Closed-form bounds for a C₂₂H₁₆ hydrocarbon with four hexagons in the Hubbard model

The molecule is C₂₂H₁₆, with the SMILES C=CC1=CC=C(C=C2C=CC3=CC=CC4=CC=CC2=C43)C=C1. Its 22 carbons, numbered in that order, have one π orbital each, and the 25 bonds are 1–2–…–20, 21–22, 3–22, 6–21, 8–19, 11–20 and 15–20. The Hamiltonian is H = −t Σ hᵢⱼ + U Σ nᵢ↑nᵢ↓, where hᵢⱼ = Σσ (c†ᵢσ cⱼσ + h.c.) hops along a bond. Here t = 1 and U = 3, so energies are in units of t.

We bracket E₀, the lowest energy of this finite lattice model with 22 π electrons, from the bond graph and its spectrum. Working figures are rounded, while bounds come from interval arithmetic.

Bounds are rounded outwards (lower ones down, upper ones up), and working figures to the nearest. Gaps and percentages come from the printed bounds, and a percentage after “at least” is rounded down.

The graph is bipartite, with the 11 atoms 1, 3, 5, 7, 9, 11, 13, 15, 17, 19 and 21 on one sublattice and 11 on the other, so by Lieb's theorem the ground state has spin 0. Its adjacency matrix A has no zero eigenvalues, and the eigenvalues are ±x, where y = x² solves y¹¹ − 25y¹⁰ + 265y⁹ − … − 36 = 0. So x = 2.4897, 2.2163, 1.8848, 1.7321, 1.5562, 1.1288, 1 (three times), 0.7607 and 0.2493. Dropping the repulsion gives E₀ ≥ −2Σx ≥ −30.036.

At half filling the repulsion equals 1.5Σ(nᵢ − 1)². Give each atom all of its repulsion and half of each hop. Its d neighbours act as one orbital with hopping √d/2, so that star's lowest energy is 0.75 − √(0.5625 + d). With one of degree 1, 14 of degree 2 and seven of degree 3, E₀ ≥ −0.5000 − 14×0.8508 − 7×1.1375 = −20.3737.

Langer and Mattis's bound splits H − 16.5 by spin, into two copies of Tσ + 0.75Σsᵢ(nᵢσ − ½), where Tσ is one spin's hopping and sᵢ = 2nᵢ,−σ − 1 = ±1 is conserved. With s the diagonal matrix of those signs, each is at least −½tr√(A² + 0.5625 − 0.75(As + sA)). Changing sign on one sublattice reverses only the last term, so by concavity it can be dropped:
E₀ ≥ 16.5 − tr√(A² + 0.5625) ≈ 16.5 − 2(2.6002 + 2.3398 + 2.0285 + 1.8875 + 1.7275 + 1.3552 + 3×1.2500 + 1.0683 + 0.7903) = −18.5946, and the certified bound is E₀ ≥ −18.595.

For upper bounds, let the two spins fill the negative levels of −A with opposite staggered potentials ±Δ. At Δ = 0.9, with ω = √(x² + Δ²), each eigenvalue ±x contributes −x²/ω to the hopping energy and Δ/ω to the total staggered moment.

x | eigenvalues | ω | x²/ω | Δ/ω
2.4897 | 2 | 2.647 | 2.342 | 0.340
2.2163 | 2 | 2.392 | 2.054 | 0.376
1.8848 | 2 | 2.089 | 1.701 | 0.431
1.7321 | 2 | 1.952 | 1.537 | 0.461
1.5562 | 2 | 1.798 | 1.347 | 0.501
1.1288 | 2 | 1.444 | 0.882 | 0.623
1.0000 | 6 | 1.345 | 0.743 | 0.669
0.7607 | 2 | 1.178 | 0.491 | 0.764
0.2493 | 2 | 0.934 | 0.067 | 0.964

The hopping energy is −25.300, and the moment per atom is m = 0.5879. Each atom's double occupancy is (1 − mᵢ²)/4, and uneven moments only lower the total, so this spin-density wave's repulsion is at most 16.5(1 − m²) ≈ 10.797, and E₀ ≤ −14.502. A self-consistent unrestricted determinant reaches −14.568, with |n↑ − n↓| = 0.77 (1), 0.66 (7), 0.62 (2), 0.60 (10, 12, 14, 16), 0.59 (4, 5, 9, 18, 21, 22), 0.56 (13, 17), 0.49 (3, 8), 0.48 (6), 0.47 (11, 19) and 0.46 (15, 20) on the atoms in brackets.

The free determinant Φ can also be mixed with Σ(nᵢ↑ − ½)(nᵢ↓ − ½)Φ. Φ's bond orders pᵢⱼ = (sign A)ᵢⱼ are 0.899 (1–2), 0.422 (2–3), 0.591 (3–4), 0.705 (4–5), 0.573 (5–6), 0.488 (6–7), 0.677 (7–8), 0.494 (8–9), 0.425 (8–19), 0.784 (9–10), 0.482 (10–11), 0.616 (11–12), 0.520 (11–20), 0.640 (12–13), 0.699 (13–14), 0.551 (14–15), 0.553 (15–16), 0.526 (15–20), 0.702 (16–17), 0.635 (17–18), 0.631 (18–19) and 0.537 (19–20) up to symmetry. Before rounding, they have Σp⁴ = 4.0479 over all pairs and Σp³ = 5.9774 over bonds. By Wick's theorem the new state has norm² v = (22 + 2×4.0479)/16 = 1.8810, and lies (30.0358 + 2×5.9774)/(4v) = 5.5809 above Φ. This two-state mixture has about −13.5358 + 2.79045 − √(2.79045² + 9v), and gives E₀ ≤ −15.716.

A product of singlets puts the six-electron ground state on the hexagons {3, 4, 5, 6, 21, 22} and {11, 12, 13, 14, 15, 20} (at most −4.4333 each) and the two-electron one on 1–2, 7–8, 9–10, 16–17 and 18–19 (1.5 − √6.25 = −1.0000 each). The other eight bonds average to zero, so E₀ ≤ −13.866.

With the two-state mixture, −18.595 ≤ E₀ ≤ −15.716, a gap of 18% of that state's binding energy from separate atoms. A matrix-product state of bond dimension 200 reaches −16.916, so at least 41% of that gap is on the upper side. Redoing the closed-form constructions at other U, with Δ retuned (to 0, the free determinant, for U ≤ 1), gives:

U | E₀ ≥ | ≤ spin-density wave | ≤ two-state mixture | ≤ product of singlets | gap to the best of these
0.5 | −27.467 | −27.285 | −27.368 | −23.378 | 0.36%
1 | −25.225 | −24.535 | −24.854 | −21.009 | 1.5%
2 | −21.513 | −19.045 | −20.158 | −16.999 | 6.7%
4 | −16.272 | −11.490 | −11.400 | −11.479 | 42%
8 | −10.534 | −6.107 | 5.434 | −6.456 | 63%
16 | −5.925 | −3.106 | 38.635 | −3.351 | 77%